Heisenberg trigonal bipyramid of five spins with a mode that stretches one bond and shortens another

With Pauli matrices X, Y, Z, and no cut-off on the quanta, whose energy is the unit,
H = h + a†a + gV(a + a†), g = 0.4,
h = 0.25(X₁X₂ + Y₁Y₂ + Z₁Z₂ + X₁X₃ + Y₁Y₃ + Z₁Z₃ + X₁X₄ + Y₁Y₄ + Z₁Z₄ + X₁X₅ + Y₁Y₅ + Z₁Z₅ + X₂X₃ + Y₂Y₃ + Z₂Z₃ + X₂X₄ + Y₂Y₄ + Z₂Z₄ + X₂X₅ + Y₂Y₅ + Z₂Z₅ + X₃X₄ + Y₃Y₄ + Z₃Z₄ + X₃X₅ + Y₃Y₅ + Z₃Z₅),
V = −X₁X₄ − Y₁Y₄ − Z₁Z₄ + X₂X₃ + Y₂Y₃ + Z₂Z₃.
Enclose the lowest energy E.

Bounds, which may include a small safety margin, are rounded outwards (lower ones down, upper ones up). Gaps come from the printed numbers.

h has the lowest level −1.750. With |A|² = A†A, dropping |a + gV|² leaves h − 0.16V² ≥ −4.121, where
V² = 6 − 2(X₁X₄ + Y₁Y₄ + Z₁Z₄ + X₂X₃ + Y₂Y₃ + Z₂Z₃) − 2(X₁X₂X₃X₄ + X₁Y₂Y₃X₄ + X₁Z₂Z₃X₄ + Y₁X₂X₃Y₄ + Y₁Y₂Y₃Y₄ + Y₁Z₂Z₃Y₄ + Z₁X₂X₃Z₄ + Z₁Y₂Y₃Z₄ + Z₁Z₂Z₃Z₄).
The bound ignores the commutators
C = [h, V] = 0.5i(X₁Y₄Z₅ − X₁Z₄Y₅ − Y₁X₄Z₅ + Y₁Z₄X₅ + Z₁X₄Y₅ − Z₁Y₄X₅),
D = [V, C] = −2(X₁X₅ + Y₁Y₅ + Z₁Z₅ − X₄X₅ − Y₄Y₅ − Z₄Z₅),
C†C = 1.5 − 0.5(X₁X₄ + Y₁Y₄ + Z₁Z₄ + X₁X₅ + Y₁Y₅ + Z₁Z₅ + X₄X₅ + Y₄Y₅ + Z₄Z₅).

Eigenstates have ⟨[H, Va]⟩ = ⟨(C − V)a − gV²⟩ = 0. Adding cg times this and its adjoint turns the square into |a + g(1 − c)V − gcC|², and leaves h − g²[(1 + c²)V² − c(1 − c)D + c²C†C]. Its lowest level, a lower bound on E for any c, is at least −4.116 at c = 0.02, −4.115 at 0.03, −4.115 at 0.05, −4.126 at 0.1 and −4.156 at 0.15 (near the best of eleven values tried, 8 ms in all). For c = 0.05 the operator is
h − 0.1604V² + 0.0076D − 0.0004C†C = −0.963 + 0.25(X₁X₂ + Y₁Y₂ + Z₁Z₂ + X₁X₃ + Y₁Y₃ + Z₁Z₃ + X₂X₄ + Y₂Y₄ + Z₂Z₄ + X₂X₅ + Y₂Y₅ + Z₂Z₅ + X₃X₄ + Y₃Y₄ + Z₃Z₄ + X₃X₅ + Y₃Y₅ + Z₃Z₅) + 0.571(X₁X₄ + Y₁Y₄ + Z₁Z₄) + 0.235(X₁X₅ + Y₁Y₅ + Z₁Z₅) + 0.5708(X₂X₃ + Y₂Y₃ + Z₂Z₃) + 0.0154(X₄X₅ + Y₄Y₅ + Z₄Z₅) + 0.3208(X₁X₂X₃X₄ + X₁Y₂Y₃X₄ + X₁Z₂Z₃X₄ + Y₁X₂X₃Y₄ + Y₁Y₂Y₃Y₄ + Y₁Z₂Z₃Y₄ + Z₁X₂X₃Z₄ + Z₁Y₂Y₃Z₄ + Z₁Z₂Z₃Z₄).

The adiabatic bound works with the coordinate q = (a + a†)/2 instead. The zero-point energy of an oscillator of frequency κ gives a†a ≥ (1 − κ²)q² − (1 − κ)/2, and what is left can be minimized at each q. The lowest level of h + 0.8qV is concave in q, so it lies above its chords, and its slope is at most 3.28 in size. At q = −2, −1.75, …, 2 it is at least −7.928, −7.131, −6.336, −5.542, −4.751, −3.964, −3.186, −2.432, −1.751, −2.109, −2.751, −3.495, −4.268, −5.053, −5.844, −6.637, −7.432. With κ = 0.1 the worst piece is −1.566 + 3.18q + 0.99q² − 0.45, at q ≈ −1.606, so E ≥ −4.570. A finer and wider grid gives −4.569 at κ = 0.1, and a coherent state at q = −1.5625 gives E ≤ −4.092.

Ritz gives −2.768 with 1 quantum, −3.348 with 2, −3.884 with 4 and −4.0903 with 8. From below, E ≥ x if every 32×32 pivot Fₙ = h + n − x − (n + 1)g²VFₙ₊₁⁻¹V is positive, where a completed square shows Fₙ ≥ n/2 for large n. With that and Ritz at 27 quanta, E is in [−4.0960157, −4.0960156] (40 ms). Relative to the shift from h's level (≈ 2.35) the gaps are 1.1% (square), 0.81% (commutator) and 20% (adiabatic).

uncertified means | h | V² | D | C†C
lowest level at c = 0 | −1.61 | 15.70 | 1.89 | 3.00
at c = 0.05 | −1.60 | 15.76 | 1.67 | 3.00
Ritz state, with ⟨a†a⟩ ≈ 2.5 | −1.57 | 15.88 | 1.15 | 3.00

As g varies, with the lower bounds on the left:
g | square | commutator (c) | adiabatic (κ) | E | coherent state
0.1 | −1.875 | −1.872 (0.15) | −2.112 (0.65) | [−1.862, −1.861] | −1.850
0.2 | −2.286 | −2.279 (0.1) | −2.648 (0.35) | [−2.256, −2.255] | −2.241
0.3 | −3.033 | −3.025 (0.05) | −3.453 (0.15) | [−3.002, −3.001] | −2.994
0.4 | −4.121 | −4.115 (0.05) | −4.569 (0.1) | [−4.097, −4.096] | −4.092
0.6 | −7.290 | −7.287 (0.02) | −7.765 (0.05) | [−7.277, −7.276] | −7.275
0.8 | −11.758 | −11.756 (0.01) | −12.249 (0) | [−11.750, −11.749] | −11.746